Contact forces on a line: energy bounds for AAB, AAC and AABC with masses 1 : 1 : 1

Particles on a continuous line, at zero total momentum, have H = Σpᵢ²/2mᵢ − Σgᵢⱼ δ(xᵢ − xⱼ), with ħ = 1, masses m_A = 1, m_B = 1 and m_C = 1, and couplings g_AA = 0, g_AB = 2, g_AC = 4 and g_BC = 1. Like particles are bosons. Bound the bottom E of the spectrum of AAB, AAC and AABC, and test its stability.

Bounds given as decimals are rounded outwards (lower ones down, upper ones up), and decimal values of ε down. Percentages come from the printed numbers.

Pairs. If the kinetic energy is shared out as Σaᵢⱼpᵢⱼ², with pᵢⱼ conjugate to xᵢ − xⱼ, each attractive pair contributes at least −g²/4a. With μ the reduced mass, the naive a = 1/[2μ(N − 1)], for N particles, drops the pairs' overall motion, and Hall and Post's a = (mᵢ + mⱼ)/(2μΣm) does not. Their optimized version also mixes spectators' momenta into each pᵢⱼ (particles are numbered alphabetically). Percentages are gaps to the best upper bound, relative to its size.
For AAB, the attractive pairs AB get a = 1/2 and E ≥ 2 × (−2) = −4 (93%), or a = 2/3 and E ≥ 2 × (−3/2) = −3 (44%). With p₁₃ = (p₁ − p₃)/2 − (19/82)p₂, the shares can be a = 0.9325, rounded down, and E ≥ −2.145 (3.3%).
For AAC, the attractive pairs AC get a = 1/2 and E ≥ 2 × (−8) = −16 (93%), or a = 2/3 and E ≥ 2 × (−6) = −12 (44%). With p₁₃ = (p₁ − p₃)/2 − (19/82)p₂, the shares can be a = 0.9325, rounded down, and E ≥ −8.580 (3.3%).
For AABC, the attractive pairs AB, AC and BC get a = (1/3, 1/3, 1/3) and E ≥ 2 × (−3) + 2 × (−12) − 3/4 = −123/4 (134%), or a = (1/2, 1/2, 1/2) and E ≥ 2 × (−2) + 2 × (−8) − 1/2 = −41/2 (56%). With p₁₃ = (p₁ − p₃)/2 + (3/86)p₂ + (6/43)p₄, p₁₄ = (p₁ − p₄)/2 − (11/58)p₂ − (1/29)p₃ and p₃₄ = (p₃ − p₄)/2 − (7/41)(p₁ + p₂), the shares can be a = (0.4958, 0.8247, 0.2369), rounded down, and E ≥ −14.79 (12%).

Orderings. Cut space into the orderings of the particles, and split each contact's g into shares y and y′ for the two orderings that meet there. In one ordering, give the particles numbers u that step up by y from left to right. Completing the squares |∂ᵢΨ + 2mᵢuᵢΨ|², with Σmu shifted to 0, absorbs those shares and leaves the energy ε = −2[Σmu² − (Σmu)²/Σm], so E ≥ min ε. One choice is y = g/2. Another is Barta's, 2mᵢuᵢ = −∂ᵢ ln ψ for ψ = exp(−Σκᵢⱼ|xᵢ − xⱼ|) with κ = μg, and then ε is ψ's local energy. Mirror images are counted together.
For AAB, κ = 0 (AA) and 1 (AB).
ordering | ε for y = g/2 | 2mu from ψ | its ε
AAB | −4/3 | −1, −1, 2 | −3
ABA | −4 | −1, 0, 1 | −1
Halving is limited by ABA, where u = (0, 1, 2) and E ≥ −2[5 − 3²/3] = −4 (93%). Barta's choice is limited by AAB, and gives E ≥ −3 (44%).
For AAC, κ = 0 (AA) and 2 (AC).
ordering | ε for y = g/2 | 2mu from ψ | its ε
AAC | −16/3 | −2, −2, 4 | −12
ACA | −16 | −2, 0, 2 | −4
Halving is limited by ACA, where u = (0, 2, 4) and E ≥ −2[20 − 6²/3] = −16 (93%). Barta's choice is limited by AAC, and gives E ≥ −12 (44%).
For AABC, κ = 0 (AA), 1 (AB), 2 (AC) and 1/2 (BC).
ordering | ε for y = g/2 | 2mu from ψ | its ε
AABC | −27/8 | −3, −3, 3/2, 9/2 | −81/4
AACB | −83/8 | −3, −3, 7/2, 5/2 | −73/4
ABAC | −35/2 | −3, −1/2, −1, 9/2 | −61/4
ABCA | −13 | −3, −1/2, 1/2, 3 | −37/4
ACAB | −59/2 | −3, −1/2, 1, 5/2 | −33/4
BAAC | −19/2 | −5/2, −1, −1, 9/2 | −57/4
Halving is limited by ACAB, where u = (0, 2, 4, 5) and E ≥ −2[45 − 11²/4] = −59/2 (124%). Barta's choice is limited by AABC, and gives E ≥ −81/4 (54%).

Best shares. Maximizing min ε, with y + y′ ≥ g at each contact, is a convex problem, whose solution is rounded here. The last column compares its multipliers with the orderings' probabilities in the best one-term trial state, each rounded so that they add up to 1. For AAB:
ordering | y | ε | probability
AAB | 0, 1.27 | −2.151 | 0.634 / 0.571
ABA | 0.73, 0.73 | −2.132 | 0.366 / 0.429
So E ≥ −2.151, and with six decimals in y, E ≥ −2.144 (3.2%, 0.05 s).
For AAC:
ordering | y | ε | probability
AAC | 0, 2.54 | −8.603 | 0.634 / 0.554
ACA | 1.46, 1.46 | −8.527 | 0.366 / 0.446
So E ≥ −8.603, and with six decimals in y, E ≥ −8.575 (3.2%, 0.01 s).
For AABC:
ordering | y | ε | probability
AABC | 0, 1.84, 1.2 | −13.35 | 0.118 / 0.098
AACB | 0, 2.68, −0.2 | −13.36 | 0.181 / 0.163
ABAC | 1.11, 0.16, 2.28 | −13.32 | 0.155 / 0.141
ABCA | 1.4, 0.5, 1.72 | −13.41 | 0.170 / 0.190
ACAB | 1.43, 1.32, 0.6 | −13.31 | 0.200 / 0.234
BAAC | 0.89, 0, 2.57 | −13.39 | 0.176 / 0.174
So E ≥ −13.41, and with six decimals in y, E ≥ −13.36 (1.5%, 0.03 s).

Upper bounds. The state exp(−Σ c × gap between neighbours) is continuous if each rate c depends only on the two groups that the gap separates, and an ordering then has weight Π1/c, as does its mirror image.
For AAB, ψ has c = 1 (A|AB) and 2 (B|AA), and the weighted mean of its ε gives E ≤ −2. Rates (1.2, 1.8) give −2.057, and a sum of six such terms gives −2.077 (0.3 s).
For AAC, ψ has c = 2 (A|AC) and 4 (C|AA), and the weighted mean of its ε gives E ≤ −8. Rates (2.3, 3.7) give −8.243, and a sum of six such terms gives −8.309 (0.3 s).
For AABC, ψ has c = 3 (A|ABC), 5/2 (B|AAC), 9/2 (C|AAB), 6 (AA|BC) and 7/2 (AB|AC), and the weighted mean of its ε gives E ≤ −12.90. Rates (3.2, 2.6, 4.3, 5.6, 3.9) give −13.09, and a sum of six such terms gives −13.16 (3.6 s).

Result. The same method bounds the fragments, whose energies are the break-up thresholds. For AAB, −2.144 ≤ E ≤ −2.077. The thresholds obey E(AB) ≥ −1 and E(AA) ≥ 0, so AAB is stable by at least 1.0. For AAC, −8.575 ≤ E ≤ −8.309. The thresholds obey E(AC) ≥ −4 and E(AA) ≥ 0, so AAC is stable by at least 4.3. For AABC, −13.36 ≤ E ≤ −13.16. The thresholds obey E(AAC) ≥ −8.58, E(ABC) ≥ −6.19, E(AC) + E(AB) ≥ −5.00 and E(AAB) ≥ −2.15, and the rest are no lower than the last, so AABC is stable by at least 4.5.